TM gap above band 1 of a hexagonal photonic crystal of round rods, with plane group p3

Light in the plane of an infinite crystal obeys −∇²E = (2πν)² εE, for the field perpendicular to the plane, where ν is 1 over the vacuum wavelength. The cell is spanned by two unit vectors 120° apart. With centres in fractional coordinates, ε = 12 in a disc of radius 0.06 centred at (0, 0); ε = 12 in discs of radius 0.12 centred at (1/2, 0.05), (0.55, 1/2) and (0.95, 0.45); and ε = 1 elsewhere. Bound max ν₁(k) and min ν₂(k) over the Brillouin zone.

Bounds, including that on |k|, are rounded outwards (lower ones down, upper ones up). So are the percentages that bound gap/midgap, which come from the printed bounds on ν.

Wave vectors are listed in the reciprocal basis, so exp(2πi G·r) is periodic for integers G = (h, j), and |G|² = (4/3)[h² + hj + j²]. The discs fill f = π×0.06²/(√3/2) ≈ 0.01306 and 3×π×0.12²/(√3/2) ≈ 0.1567 of the cell. So ε has mean 2.867 and Fourier coefficients 11 × Σ f F S, where F = 2J₁(x)/x at x = 2π|G| × radius, and S is the mean of exp(−2πi G·r) over the centres. These are the first few, with each entry calculated from unrounded values:

G | G² | x | F | S | coefficient
(1, 0) | 4/3 | 0.44, 0.87 | 0.976, 0.908 | 1, −0.333 + 0.206i | −0.382 + 0.323i
(1, 1) | 4 | 0.75, 1.51 | 0.931, 0.741 | 1, −0.270 − 0.196i | −0.211 − 0.250i
(2, 0) | 16/3 | 0.87, 1.74 | 0.908, 0.666 | 1, 0.873 | 1.132
(1, 2) | 28/3 | 1.15, 2.30 | 0.843, 0.468 | 1, −0.391 + 0.569i | −0.194 + 0.459i
(2, 1) | 28/3 | 1.15, 2.30 | 0.843, 0.468 | 1, −0.149 − 0.177i | 0.001 − 0.143i
(3, 0) | 12 | 1.31, 2.61 | 0.801, 0.358 | 1, −0.333 + 0.539i | −0.091 + 0.333i
(2, 2) | 16 | 1.51, 3.02 | 0.741, 0.221 | 1, 0.642 − 0.075i | 0.351 − 0.028i

Write [g] for a function's matrix in the kept plane waves. Ritz's method, with [ε], gives upper bounds. By Cauchy–Schwarz, multiplication by a positive g is at least the operator that is [1/g]⁻¹ on those waves and 0 on the rest. Apply that to g = c − ε, with a constant c > 12. The omitted waves then decouple and see ε = c. So replacing [ε] by c − [1/g]⁻¹ gives lower bounds, so long as each omitted wave has |k + G|² ≥ cν².

For example, at k = (1/2, 0) keep the two waves with |k + G|² = 1/3, the next having 1. The better standing wave puts 0.1698 + 0.0454 of its square in the discs, so its Ritz value is ν² ≈ (1/3)/(0.2152×12 + 0.7848×1), and ν₁ ≤ 0.315. For ν = 0.237, c ≈ 17.80, and the replacement's larger eigenvalue is c − 1/(0.2152×0.17241 + 0.7848×0.059524) ≈ 5.869, at most |k|²/ν² ≈ 5.934. So ν₁ ≥ 0.237 there.

Symmetry and time reversal leave 1/6 of the zone, a triangle with corners Γ = (0, 0), K′ = (2/3, −1/3) and K = (1/3, 1/3). There |k| ≤ 0.6667, so c = (least omitted |G| − 0.6667)²/0.51², rounded down, serves up to ν = 0.51. Where a coarse search puts the edges:

waves | next G² | c | ν₁ at K′ | ν₂ at M = (1/2, 0) | time
13 | 16/3 | 10.3 | ≤ 0.335, no lower bound | ≤ 0.359, no lower bound | 4 ms
43 | 52/3 | 47 | [0.3194, 0.3251] | [0.3408, 0.3478] | 12 ms
121 | 48 | 150 | [0.3235, 0.3248] | [0.3458, 0.3471] | 68 ms
349 | 388/3 | 440 | [0.32436, 0.32458] | [0.34670, 0.34693] | 0.9 s

With 349 waves, the symmetry points and corners have:

k | vacuum ν² | ν₁ | ν₂
Γ | 0, 4/3 (×6) | [0.000, 0.001] | [0.477, 0.478]
M = (1/2, 0) | 1/3 (×2) | [0.297, 0.298] | [0.346, 0.347]
K′ | 4/9 (×3) | [0.324, 0.325] | [0.369, 0.371]

The quadratic form is convex in k. So on a triangle, the top Ritz value in the centre's lowest state is greatest at a corner, and bounds ν₁ from above. Five triangles give ν₁ ≤ 0.3600:

corners | its ν there
Γ, (1/3, −1/6), (1/6, 1/6) | 0.0139, 0.1946, 0.1946
(1/6, 1/6), (1/3, −1/6), (1/3, 1/12) | 0.1926, 0.1927, 0.2517
(1/6, 1/6), (1/3, 1/12), (1/4, 1/4) | 0.1947, 0.2496, 0.2804
(1/4, 1/4), (1/3, 1/12), K | 0.2791, 0.2552, 0.3511
(1/3, −1/6), K′, K | 0.2068, 0.3589, 0.3600

For ν₂, take the lower-bound form, replace it by its tangent in k at the centre, and add a large penalty, of rank one, on its own lowest state there. The least eigenvalue is then at most ν₂², and concave in k, so it's least at a corner. Five triangles give ν₂ ≥ 0.3189, as the worst cell keeps the better bound that the same test gave on a larger cell, from which it was cut:

corners | its ν there | bound kept from a larger cell
Γ, (1/3, −1/6), (1/6, 1/6) | 0.4715, 0.4218, 0.4218 | –
(1/6, 1/6), (1/3, −1/6), K | 0.4273, 0.4099, 0.3207 | –
(1/3, −1/6), (1/2, −1/4), (1/2, 0) | 0.4246, 0.3866, 0.3143 | 0.3189 on (1/3, −1/6), K′, (1/2, 0)
(1/3, −1/6), (1/2, 0), K | 0.4073, 0.3295, 0.3237 | –
(1/2, −1/4), K′, (1/2, 0) | 0.3829, 0.3539, 0.3232 | –

Now bisect the worst cell repeatedly, each half keeping its parent's bound if that is better.

triangles | max ν₁ ≤ | min ν₂ ≥ | gap/midgap ≥ | time
1 + 1 | 0.3728 | 0.2943 | not proved | 0.4 s
5 + 5 | 0.3600 | 0.3189 | not proved | 2.0 s
20 + 20 | 0.3279 | 0.3406 | 3.7% | 8.9 s
80 + 80 | 0.3246 | 0.3466 | 6.5% | 37 s

So 0.3246 < ν < 0.3466 has no TM mode. Conversely ν₁ ≥ 0.32436 at K′ and ν₂ ≤ 0.34693 at M = (1/2, 0), which encloses both edges and limits the ratio to 6.8%. Before rounding, the cutoff's uncertainty in those two levels makes up nearly all of the enclosures' combined width. The Ritz states of ν₁ at K and ν₂ at M = (1/2, 0) hold 86% and 76% of their electric energy where ε = 12.

TE modes fill this gap: band 1 runs from 0 at Γ to above 0.509 at K′.

With 151 waves and other sizes:

radius | max ν₁ | min ν₂
0.045, 0.105 | [0.352, 0.355] | [0.375, 0.378]
0.055, 0.115 | [0.332, 0.334] | [0.355, 0.357]
0.065, 0.125 | [0.314, 0.316] | [0.336, 0.338]
0.075, 0.135 | [0.298, 0.300] | [0.319, 0.321]

Raising ε anywhere lowers every frequency, so 0.334 < ν < 0.336 stays free of TM modes even if each radius errs independently by up to 0.005.